Three electrons on a sphere around a monopole

Three electrons move on a continuous sphere of radius R = 2 bohr, pierced evenly by five flux quanta (all Landau levels, no Zeeman term). In units of R and ħ²/mR², and with kinetic momenta π, H = Σ½πᵢ² + ΣV over three pairs, with V = 2/r along the chord r. E is the lowest level with S = 1/2, L = 9/2.

Bounds are rounded outwards (lower ones down, upper ones up). Gaps come from the printed numbers.

Shells l = 5/2, 7/2, 9/2, 11/2, … have energies 1.25, 4.75, 9.25, 14.75, … This symmetry first occurs in the configuration (5/2)³, and has 1, 5, 6, 6, 2, 12, 5, … multiplets at kinetic energies 3.75, 7.25, 10.75, 11.75, 14.25, 15.25, 17.25, … So r ≤ 2 gives E ≥ 3.75 + 3 × 1 = 6.75.

In Legendre polynomials 1/r = ΣPₖ and r = 4/3 − (4/5)P₁ − (4/21)P₂ − (4/45)P₃ − (4/77)P₄ − … By exchange symmetry and angular momentum J, that state and the first of some other symmetries have these numbers of pairs.
pair | J | ⟨1/r⟩ = ⟨P₀⟩ + ⟨P₁⟩ + … | ⟨r⟩ | S = 1/2, L = 9/2 | S = 3/2, L = 9/2 | S = 1/2, L = 11/2 | S = 3/2, L = 5/2
(5/2)², antisymmetric | 0 | 1 − 5/7 + 5/14 − 5/42 + 1/42 + … = 6/11 | 24/13 | 0 | 0 | 0 | 2/3
(5/2)², antisymmetric | 2 | 1 − 23/49 + 1/28 + 29/588 − 1/84 + … = 325/539 | 1700/1001 | 33/28 | 9/14 | 0 | 5/6
(5/2)², antisymmetric | 4 | 1 + 5/49 − 5/28 − 95/1764 − 1/252 + … = 4199/4851 | 1292/1001 | 9/28 | 33/14 | 3/2 | 3/2
(5/2)², symmetric | 3 | 1 − 11/49 − 29/196 + 79/1764 + 19/1764 + … = 1105/1617 | 1.5366 | 5/12 | 0 | 13/18 | 0
(5/2)², symmetric | 5 | 1 + 25/49 + 25/196 + 25/1764 + 1/1764 + … = 4199/2541 | 0.89959 | 13/12 | 0 | 7/9 | 0
For S = 1/2, L = 9/2, first order is 3.75 + 2 × (0.7106 + 0.2782 + 0.2847 + 1.7902), so E ≤ 9.878. Bazley's V ≥ Π(ΠV⁻¹Π)⁻¹Π, with Π projecting on this configuration, puts 1/⟨r⟩ for ⟨1/r⟩, giving 3.75 + 2 × (0.6940 + 0.2490 + 0.2712 + 1.2043) ≈ 8.587, but the untouched levels start at 7.25, so only that much is proved.

Projecting V + c on all products under a kinetic cut leaves the others above cut − 3c. For example 1/(V + 10.5) ≈ 0.0813 − 0.00991P₁ − 0.00766P₂ − 0.00616P₃ − … Against Rayleigh–Ritz there, relative to the Coulomb shift 5.34:
cut | multiplets | c | lower | upper | gap | time
10.75 | 6 | 0.5 | 8.870 | 9.299 | 8.0% | 20 ms
15.25 | 20 | 2 | 8.973 | 9.145 | 3.2% | 30 ms
20.75 | 51 | 3.8 | 9.012 | 9.108 | 1.8% | 0.13 s
28.75 | 107 | 6.5 | 9.031 | 9.097 | 1.2% | 0.49 s
40.75 | 236 | 10.5 | 9.044 | 9.089 | 0.84% | 2.4 s
At the last cut c = 0 would give 9.015. Altogether 9.044 ≤ E ≤ 9.089. In the trial state's main configurations, the projected (and trial) state has weight 0.896 (0.882) in (5/2)³, 0.087 (0.098) in (5/2)²(7/2), 0.011 (0.013) in (5/2)(7/2)², 0.003 (0.004) in (5/2)²(9/2) and 0.002 (0.002) in (5/2)(7/2)(9/2), and its pairs average P₁ ≈ −0.132 (−0.136), P₂ ≈ −0.014 (−0.018) and P₃ ≈ −0.033 (−0.036).

The same method encloses those other symmetries' lowest levels.
symmetry | first in | first order | lowest level | against E
S = 3/2, L = 9/2 | (5/2)³ | 3.75 + 2 × (0.3876 + 2.0403) ≈ 8.606 | [8.4168, 8.4196] | 0.6244 to 0.6722 below
S = 1/2, L = 11/2 | (5/2)³ | 3.75 + 2 × (1.2984 + 0.4935 + 1.2853) ≈ 9.904 | [9.113, 9.147] | 0.024 to 0.103 above
S = 3/2, L = 5/2 | (5/2)³ | 3.75 + 2 × (0.3636 + 0.5025 + 1.2984) ≈ 8.079 | [7.9856, 7.9877] | 1.0563 to 1.1034 below